Is Seidl's plan optimal for two particles with a Gaussian repulsion?

On a continuous line, the unit cells from x = 0 to 6 have constant densities ρ = A 0.4, B 0.4, C 0.4, D 0.1, E 0.3, F 0.4. Pairs at distance d repel with w = exp(−d²/42.25). V is the least mean repulsion of any plan, a joint distribution of the 2 positions with density ρ.

Bounds on V are rounded outwards (lower ones down, upper ones up), and percentages come from the printed numbers. Numbers after “at least” are rounded down, and those after “within” up, as is the constant κ.

With ∫xρ = 5.7 and ∫x²ρ ≈ 23.067, the mean d² of a pair is at most 2(23.067 − 32.49/2) ≈ 13.64, which would need a fixed centre of mass. As w is falling and convex in d², V ≥ 0.724.

The running totals of ρ are 0.4, 0.8, 1.2, 1.3, 1.6, 2. Seidl's plan puts particles where they reach t and t + 1, for t uniform in (0, 1), moving linearly through
t | positions | repulsion, at the unrounded positions
0 | 0, 2.5 | 0.862
0.2 | 0.5, 3 | 0.862
0.3 | 0.75, 4 | 0.779
0.4 | 1, 4.33 | 0.769
0.6 | 1.5, 5 | 0.748
0.8 | 2, 5.5 | 0.748
1 | 2.5, 6 | 0.748
Integrating over t gives V ≤ 0.7830896. The plan would be optimal if w were convex in d, but w is concave below d ≈ 4.60. The tangent at d = 7.29 stays under w down to 0, and using it on that stretch makes w convex and gives V ≥ 0.6854802. The two differ because neighbours come within 2.50.

A plan on cell centres becomes a continuous one, with the same distances, when all particles slide together across their cells. This one gives V ≤ 0.7548:
probability | cells | d | repulsion, rounded
0.4 | AF | 5 | 0.5534
0.1 | BD | 2 | 0.9097
0.3 | BE | 3 | 0.8081
0.2 | CC | 0 | 1.0000

For a lower bound, take any plan and round each coordinate up or down at random, independently and without bias, to a mesh of spacing h. That adds a variance of h²/6 on average, so if w″ ≤ κ the repulsion rises by at most κh²/6 for each pair. Here w″ peaks at d² = 63.375, and κ = 0.0212 suffices. Whatever the plan, each cell's weight goes equally to its ends, giving node occupations m. So for any potential u on the nodes, the rounded plan costs at least the mesh bound, Σmu + min(repulsion − Σu), minimized over all their configurations. For h = 1, with an optimal u rounded:
x = 0, 1, 2, 3, 4, 5, 6: m = 0.2, 0.4, 0.4, 0.25, 0.2, 0.35, 0.2; u = 0.1122, 0.2436, 0.3451, 0.3217, 0.2548, 0.1314, 0
Rounded down, Σmu is 0.43529 and the minimum is 0.30974, with particles at 1 and 4.

Finer meshes, with upper bounds from sliding plans across cells of side h (the best of which stands for V in gap/V), give
h | nodes | mesh bound | κh²/6, rounded up | V ≥ | V ≤ | gap/V | time
1 | 7 | 0.7450 | 0.0036 | 0.7414 | 0.7548 | 1.8% | 0.01 s
1/2 | 13 | 0.7493 | 0.0009 | 0.7484 | 0.7520 | 0.48% | 0.01 s
1/4 | 25 | 0.75042 | 0.00023 | 0.75019 | 0.75109 | 0.12% | 0.01 s
1/8 | 49 | 0.750694 | 0.000056 | 0.750638 | 0.750862 | 0.030% | 0.02 s
1/16 | 97 | 0.750763 | 0.000014 | 0.750749 | 0.750805 | 0.0075% | 0.04 s
1/32 | 193 | 0.7507798 | 0.0000035 | 0.7507763 | 0.7507904 | 0.0019% | 0.09 s

In the finest mesh plan, particles come as close as 0.031, and the centre of mass has variance 0.078, against 0.81 in Seidl's. A particle's mean distance to its nearest neighbour, by its cell, is (uncertified)
cell | A | B | C | D | E | F
Seidl's plan | 2.79 | 3.46 | 3.00 | 2.88 | 3.38 | 3.50
mesh plan | 4.95 | 2.80 | 0.50 | 1.62 | 3.19 | 4.95

The best of these bounds are 0.7507763 ≤ V ≤ 0.7507904, so Seidl's plan is too high by at least 4.3%. Changing the range in w = exp(−d²/s), and taking the better of the mesh h = 1/16 and the bounds from Seidl's plan:
s | V ≥ | V ≤ | Seidl's plan | which is
4 | 0.09125 | 0.09126 | 0.09126 | optimal, as the tangent at d = 2.25 leaves w unchanged at all its distances
16 | 0.5095 | 0.5097 | 0.5283 | too high by at least 3.6%
110.25 | 0.8892 | 0.8893 | 0.9102 | too high by at least 2.3%
380.25 | 0.96556 | 0.96558 | 0.97304 | too high by at least 0.77%